Building Bazley's bound for ¹Σ⁺, ³Σ⁺ and ³Π in BH₂⁵⁺ (line, R = 1 bohr)

Two electrons move in the continuum around fixed nuclei: B, H(1) and H(2) lie on a line in that order, with spacing R, where R = 1. In atomic units Ĥ = h₁ + h₂ + 1/r₁₂, with h = −∇²/2 − 5/r_B − 1/r_H(1) − 1/r_H(2). Energies omit the nuclear repulsion, 1/1 + 5/1 + 5/2 = 8.5. The point group is C∞v, of whose rotations about the z axis only multiples of 45° are used to sort the states. In each of the sectors ¹Σ⁺ (totally symmetric), ³Σ⁺ and ³Π (transforming like x), the levels are E₀ ≤ E₁ ≤ …, with each multiplet counted once. Which configurations carry the lower bound on E₀?

Bounds are rounded outwards (lower ones down, upper ones up). Gaps and percentages come from the printed numbers.

The states of h below −1.17 are counted by the eigenvalues above 1 of its Birman–Schwinger kernel. Expanding that in 1950 Sturmians, with a bound on the rest, shows that eigenvalue number 31 is at most 0.976, so there are only 30: 10×σ + 6×π + 3×δ + φ. Gaussian orbitals |i⟩ approximate those, and 6×σ + 3×π + δ more, marked °, allow for correlation. Bounds on their residuals prove h ≥ Σ eᵢ|i⟩⟨i| − 1.17(1 − P), where P projects on all 44. These are the main ones used below, with their radius about the centre of charge, their mean inverse distance from each kind of centre (which shows where they sit) and their e:

orbital | √⟨r²⟩ | ⟨1/r_B⟩ | ⟨1/r_H(1)⟩ | ⟨1/r_H(2)⟩ | e
1σ | 0.544 | 5.00 | 1.01 | 0.50 | −14.009
2σ | 0.900 | 1.24 | 1.81 | 0.85 | −5.436
1π | 1.07 | 1.30 | 0.88 | 0.51 | −4.445
3σ | 1.40 | 1.31 | 0.63 | 0.40 | −4.124
4σ | 1.6 | 0.80 | 0.96 | 1.36 | −3.296
2π | 1.7 | 0.69 | 0.76 | 0.64 | −2.620
5σ | 2.0 | 0.65 | 0.81 | 0.51 | −2.516
3π | 2.4 | 0.62 | 0.50 | 0.35 | −2.180
6σ | 2.7 | 0.61 | 0.39 | 0.28 | −2.030
7σ | 2.6 | 0.56 | 0.60 | 0.69 | −1.760
5π | 3.3 | 0.40 | 0.42 | 0.37 | −1.482
6π | 4.1 | 0.37 | 0.31 | 0.25 | −1.294
10σ | 4.6 | 0.36 | 0.26 | 0.21 | −1.218
11σ° | 2.1 | 1.13 | 0.78 | 0.71 | −0.918
7π° | 2.2 | 1.08 | 0.61 | 0.41 | −0.527
13σ° | 2.1 | 0.98 | 1.53 | 0.79 | −0.300
15σ° | 0.82 | 3.17 | 1.67 | 0.73 | 3.976
9π° | 0.79 | 3.41 | 1.01 | 0.51 | 4.887
16σ° | 0.76 | 7.61 | 0.95 | 0.49 | 10.044

Without repulsion a configuration has its bare energy, the sum of its e. A state with an electron outside P is only known to lie above −14.009 − 1.17 = −15.179, a ceiling on every bound from these orbitals. Bazley's projection restores part of the repulsion: by Cauchy–Schwarz, 1/r₁₂ is at least the operator that is (Q r₁₂ Q)⁻¹ on a set Q of configurations and 0 elsewhere, so that replacement lowers every level. A bound is set either by an eigenvalue of the matrix inside Q or by something left outside. Q starts from the lowest configuration. Each later step adds the lowest one outside if that holds the bound down, and otherwise the one that gains most at that step. The first few give a certificate: with their bare energies D on a diagonal and a rounded matrix M ≥ Q r₁₂ Q, completing squares in D + M⁻¹ − x leaves as many negative ones as there are eigenvalues below x. That is done with the exact M⁻¹ and shown rounded, without terms under 0.0005, and rounding M and x can leave it a little below the table's row for the same configurations. The conclusions use each table's last row, and not these short certificates.

¹Σ⁺ has 16·17/2 (σ⊗σ) + 9·10/2 (π⊗π) + 4·5/2 (δ⊗δ) + 1·2/2 (φ⊗φ) = 192 configurations. From above, 128 correlated Gaussians give −25.0483, which leaves 2.9697 to recover from bare (1σ)².

added to Q | its bare energy | bound set by | E₀ ≥ | recovered
(1σ)² | −14.009 − 14.009 = −28.018 | Q's matrix | −25.736 | 76.8%
1σ 3σ | −14.009 − 4.124 = −18.133 | Q's matrix | −25.690 | 78.4%
1σ 16σ° | −14.009 + 10.044 = −3.965 | Q's matrix | −25.633 | 80.3%
1σ 2σ | −14.009 − 5.436 = −19.445 | Q's matrix | −25.607 | 81.2%
1σ 13σ° | −14.009 − 0.300 = −14.309 | Q's matrix | −25.588 | 81.8%
1σ 6σ | −14.009 − 2.030 = −16.039 | Q's matrix | −25.568 | 82.5%
1σ 10σ | −14.009 − 1.218 = −15.227 | Q's matrix | −25.554 | 83.0%
all 192 |  | Q's matrix | −25.259 | 92.9%

For the first three, with x = −25.639:

rows of M | rows of M⁻¹, to four decimals | diagonal of D + M⁻¹ − x
0.439  −0.103  −0.068 | 2.3928  0.2483  0.3656 | 0.0138
−0.103  1.112  −0.081 | 0.2483  0.9358  0.1854 | 8.4418
−0.068  −0.081  0.500 | 0.3656  0.1854  2.0798 | 23.7538

The quadratic form is about 23.754(v₃ + 0.015v₁ + 0.008v₂)² + 8.440(v₂ + 0.029v₁)² + 0.0010v₁². Outside Q nothing is below 1σ 2σ at −19.445, so E₀ ≥ −25.639, against the table's −25.633.

³Σ⁺ has 16·15/2 (σ⊗σ) + 9·8/2 (π⊗π) + 4·3/2 (δ⊗δ) = 162 configurations. From above, 256 correlated Gaussians give −18.4379, which leaves 1.0071 to recover from bare 1σ 2σ.

added to Q | its bare energy | bound set by | E₀ ≥ | recovered
1σ 2σ | −14.009 − 5.436 = −19.445 | Q's matrix | −18.553 | 88.6%
1σ 4σ | −14.009 − 3.296 = −17.305 | Q's matrix | −18.525 | 91.4%
1σ 5σ | −14.009 − 2.516 = −16.525 | Q's matrix | −18.519 | 91.9%
1σ 11σ° | −14.009 − 0.918 = −14.927 | Q's matrix | −18.514 | 92.4%
1σ 7σ | −14.009 − 1.760 = −15.769 | Q's matrix | −18.505 | 93.3%
1σ 15σ° | −14.009 + 3.976 = −10.033 | Q's matrix | −18.499 | 93.9%
2σ 3σ | −5.436 − 4.124 = −9.560 | Q's matrix | −18.494 | 94.4%
all 162 |  | Q's matrix | −18.450 | 98.8%

For the first three, with x = −18.521:

rows of M | rows of M⁻¹, to four decimals | diagonal of D + M⁻¹ − x
1.122  −0.301  0.151 | 0.9391  0.1498  −0.0564 | 0.0151
−0.301  1.806  −0.214 | 0.1498  0.5849  0.0527 | 1.8009
0.151  −0.214  1.945 | −0.0564  0.0527  0.5243 | 2.5203

The quadratic form is about 2.520(v₃ − 0.022v₁ + 0.021v₂)² + 1.800(v₂ + 0.084v₁)² + 0.0011v₁². Outside Q nothing is below 1σ 3σ at −18.133, so E₀ ≥ −18.521, against the table's −18.519.

³Π has 16·9 (σ⊗π) + 9·4 (π⊗δ) + 4·1 (δ⊗φ) = 184 configurations. From above, 256 correlated Gaussians give −17.3491, which leaves 1.1049 to recover from bare 1σ 1π.

added to Q | its bare energy | bound set by | E₀ ≥ | recovered
1σ 1π | −14.009 − 4.445 = −18.454 | Q's matrix | −17.484 | 87.8%
1σ 3π | −14.009 − 2.180 = −16.189 | Q's matrix | −17.462 | 89.8%
1σ 7π° | −14.009 − 0.527 = −14.536 | Q's matrix | −17.452 | 90.7%
1σ 2π | −14.009 − 2.620 = −16.629 | Q's matrix | −17.442 | 91.6%
1σ 6π | −14.009 − 1.294 = −15.303 | Q's matrix | −17.431 | 92.6%
1σ 9π° | −14.009 + 4.887 = −9.122 | Q's matrix | −17.424 | 93.2%
1σ 5π | −14.009 − 1.482 = −15.491 | Q's matrix | −17.417 | 93.9%
all 184 |  | Q's matrix | −17.362 | 98.8%

For the first three, with x = −17.454:

rows of M | rows of M⁻¹, to four decimals | diagonal of D + M⁻¹ − x
1.032  −0.261  −0.121 | 1.0132  0.1337  0.0886 | 0.0132
−0.261  2.144  −0.251 | 0.1337  0.4920  0.0792 | 1.7570
−0.121  −0.251  1.763 | 0.0886  0.0792  0.5846 | 3.5026

The quadratic form is about 3.503(v₃ + 0.025v₁ + 0.023v₂)² + 1.755(v₂ + 0.075v₁)² + 0.0011v₁². Outside Q nothing is below 1σ 2π at −16.629, so E₀ ≥ −17.454, against the table's −17.452.

Taking out of the full Q every configuration with an orbital of one symmetry lowers the bounds by:

orbitals | ¹Σ⁺ | ³Σ⁺ | ³Π
σ | 2.759 (to bare (1σ)²) | 0.995 (to bare 1σ 2σ) | 1.092 (to bare 1σ 1π)
π | 0.088 | 0.009 | 1.092 (to bare 1σ 1π)
δ | 0.001 | under 0.001 | 0.012
φ | under 0.001 | unused | under 0.001

The full bounds took 34 s. In the vector that attains each (uncertified), the slack comes from the projected repulsion and from replacing h by e. Those two parts reach from the unrounded bound up to that vector's own true energy, and so need not add up to the gap to the Gaussians' upper bound. That gap is also given relative to the ionization energy (the ion's ground energy, from a separate trial function, less this level's upper bound: −14.006 + 25.048 = 11.042 for ¹Σ⁺, −14.006 + 18.437 = 4.431 for ³Σ⁺, −14.006 + 17.349 = 3.343 for ³Π).

sector | leading weights | true − projected repulsion | ⟨h₁ + h₂⟩ − bare | gap
¹Σ⁺ | (1σ)² 0.992, 1σ 3σ 0.0024, 1σ 2σ 0.0018 | 2.8771 − 2.6638 = 0.2133 | 0.0120 | 0.2107 (1.9%)
³Σ⁺ | 1σ 2σ 0.979, 1σ 4σ 0.013, 1σ 3σ 0.0033 | 0.9523 − 0.9455 = 0.0068 | 0.0075 | 0.0121 (0.27%)
³Π | 1σ 1π 0.974, 1σ 3π 0.011, 1σ 2π 0.0097 | 1.0363 − 1.0274 = 0.0089 | 0.0056 | 0.0129 (0.39%)